Casimir inequalities for the spin-(1, 1, ½, 1, 1) Heisenberg kagome strip

Each cell n ∈ ℤ has spins aₙ, bₙ, cₙ, dₙ and fₙ of lengths 1, 1, ½, 1 and 1 (ħ = 1), and

H = Σₙ [2 (aₙ·cₙ + bₙ·cₙ + cₙ·dₙ + cₙ·fₙ + dₙ·aₙ₊₁ + fₙ·bₙ₊₁) + 3 (aₙ·dₙ + bₙ·fₙ)].

Bound the ground-state energy per cell, e, in exact rationals by adding angular momenta.

Bounds and percentage ranges are rounded outwards (lower ends down, upper ends up). The gap and percentages come from the printed bounds.

Averaged over n, let x = ⟨aₙ·cₙ + bₙ·cₙ + cₙ·dₙ + cₙ·fₙ⟩/4, y = ⟨aₙ·dₙ + bₙ·fₙ⟩/2 and z = ⟨dₙ·aₙ₊₁ + fₙ·bₙ₊₁⟩/2, so that e = 8x + 6y + 4z. A block here is two groups of spins, with one coupling inside each and one between them. The pairs in a group of total length A add up to [A(A + 1) − Σs(s + 1)]/2, and groups of lengths A ≥ B have a scalar product in [−B(A + 1), AB]. A block's lowest level, averaged over its images under the lattice's symmetries, is a linear inequality on the means, and a linear program combines these.

Single bonds give x ≥ −1, y ≥ −2 and z ≥ −2, so e ≥ −8 − 12 − 8 = −28.

Blocks of three spins:
- (a₁ + c₁ + d₁)² ≥ 3/4 (spin ½ or more) puts its three pairs' sum at or above (3/4 − 2×2 − 3/4)/2, so 2x + y ≥ −2 (the last optimum had −4).
- d₁·(a₁ + a₂) ≥ −1×(2 + 1), so y + z ≥ −3 (was −4).
Then e = 4(2x + y) + 2(y + z) + 2z ≥ −8 − 6 − 4 = −18. An optimal point is x = −1/2, y = −1, z = −2. Such blocks of four, five or six gain nothing in x, y and z alone.

Bring in the uncoupled p = ⟨cₙ·aₙ₊₁ + cₙ·bₙ₊₁ + dₙ·cₙ₊₁ + fₙ·cₙ₊₁⟩/4 and q = ⟨aₙ·aₙ₊₁ + bₙ·bₙ₊₁ + dₙ·dₙ₊₁ + fₙ·fₙ₊₁⟩/4, which must cancel in the end:
- With a₁ + c₁ + a₂ of length ½, 3/2 or 5/2, 5 d₁·(a₁ + c₁ + a₂) + 2 (a₁·c₁ + a₁·a₂ + c₁·a₂) is at least −5 − 4 = −9, −25/2 − 1 = −27/2 or −35/2 + 4 = −27/2, so 7x + 5y + 5z + 2p + 2q ≥ −27/2.
- With a₁ + c₁ of length ½ or 3/2, −3 a₂·(a₁ + c₁) + 2 a₁·c₁ is at least −3/2 − 2 = −7/2 or −9/2 + 1 = −7/2, so 2x − 3p − 3q ≥ −7/2.
Then e = 2(2x + y) + (12/25)(7x + 5y + 5z + 2p + 2q) + (8/25)(2x − 3p − 3q) + (8/5)(y + z) ≥ −4 − 162/25 − 28/25 − 24/5 = −82/5 = −16.4. An optimal point is x = −1/10, y = −9/5, z = −6/5, p = 1/10, q = 1.

All two-group blocks of up to six among seven consecutive spins (ordered a₁, b₁, c₁, d₁, f₁, a₂, …), with 12 unknowns, stay at −82/5. The uncoupled p and q were picked with hindsight, by trying subsets of the means in this program's certificate.

From above, take products of blocks in which two groups at full length are coupled to their least total spin. The projection theorem gives the moments, and a bond between blocks has their product. Periods of 1 and 2 cells were searched.
- Single spins, repeated every cell: point a₁, f₁ up and b₁, c₁, d₁ down. Then x = (2×1/2 − 2×1/2)/4 = 0, y = −1 and z = −1, so e ≤ −10.
- Pairs, repeated every cell: couple a₁ with d₁ to a singlet, so that ⟨a₁·d₁⟩ = −2; likewise b₁ with f₁; point c₁ up. Then x = 0, y = −2 and z = 0, so e ≤ −12.
- Up to five spins, repeated every two cells: couple a₁ + a₂ (spin 2) with d₁ to total spin 1, pointing up, so that, for example, ⟨a₁·d₁⟩ = −3/2, ⟨aᶻ₁⟩ = 3/4 and ⟨dᶻ₁⟩ = −1/2; likewise b₁ + b₂ with f₁, pointing up; couple d₂ + f₂ (spin 2) with c₂ to total spin 3/2, pointing down, so that, for example, ⟨c₂·d₂⟩ = −3/4, ⟨dᶻ₂⟩ = −9/10 and ⟨cᶻ₂⟩ = 3/10; point c₁ down. Then x = (−2×3/8 + 2×9/40 + 2×1/4 − 2×3/4)/8 = −13/80, y = (−2×3/2 − 2×27/40)/4 = −87/80 and z = (−2×3/2 − 2×27/40)/4 = −87/80, so e ≤ −487/40 = −12.175.

Numerically, locally translation-invariant density matrices on 8 spins certify e ≥ −16.009 (3 s for the best cluster tried), and a matrix-product state of bond dimension 32 certifies e ≤ −14.657 (3 s). The gap between the rational bounds −82/5 and −487/40 is 4.23, about 29% of |e| ≈ 14.657. By the numerical bounds, the rational lower bound's own error is 9 to 42% of that gap.

The matrix-product state has x = −0.1543, y = −1.4213, z = −1.2239, p = 0.1127 and q = 0.6436 (uncertified). Its excess over −82/5, which includes its own error, is the sum of each inequality's slack times its multiplier:

inequality | slack | multiplier | product
2x + y ≥ −2 | 0.2701 | 2 | 0.5402
7x + 5y + 5z + 2p + 2q ≥ −27/2 | 0.7065 | 12/25 | 0.3391
2x − 3p − 3q ≥ −7/2 | 0.9225 | 8/25 | 0.2952
y + z ≥ −3 | 0.3548 | 8/5 | 0.5677

These products, from the rounded means, add up to 1.7422.

With coupling J on the x and z bonds, e = 4Jx + 6y + 2Jz. Keep to coupled pairs. Other blocks then matter too:
- With a₁ + d₁ of length 0, 1 or 2, 4 c₁·(a₁ + d₁) + a₁·d₁ is at least 0 − 2 = −2, −4 − 1 = −5 or −6 + 1 = −5, so 8x + y ≥ −5.
- d₁·(c₁ + a₂) ≥ −1×(3/2 + 1), so x + z ≥ −5/2.

J | optimal x, y, z | e ≥
0 to 3/2 | 0, −2, −1 | −12 − 2J
3/2 to 12 | −1/2, −1, −2 | −6 − 6J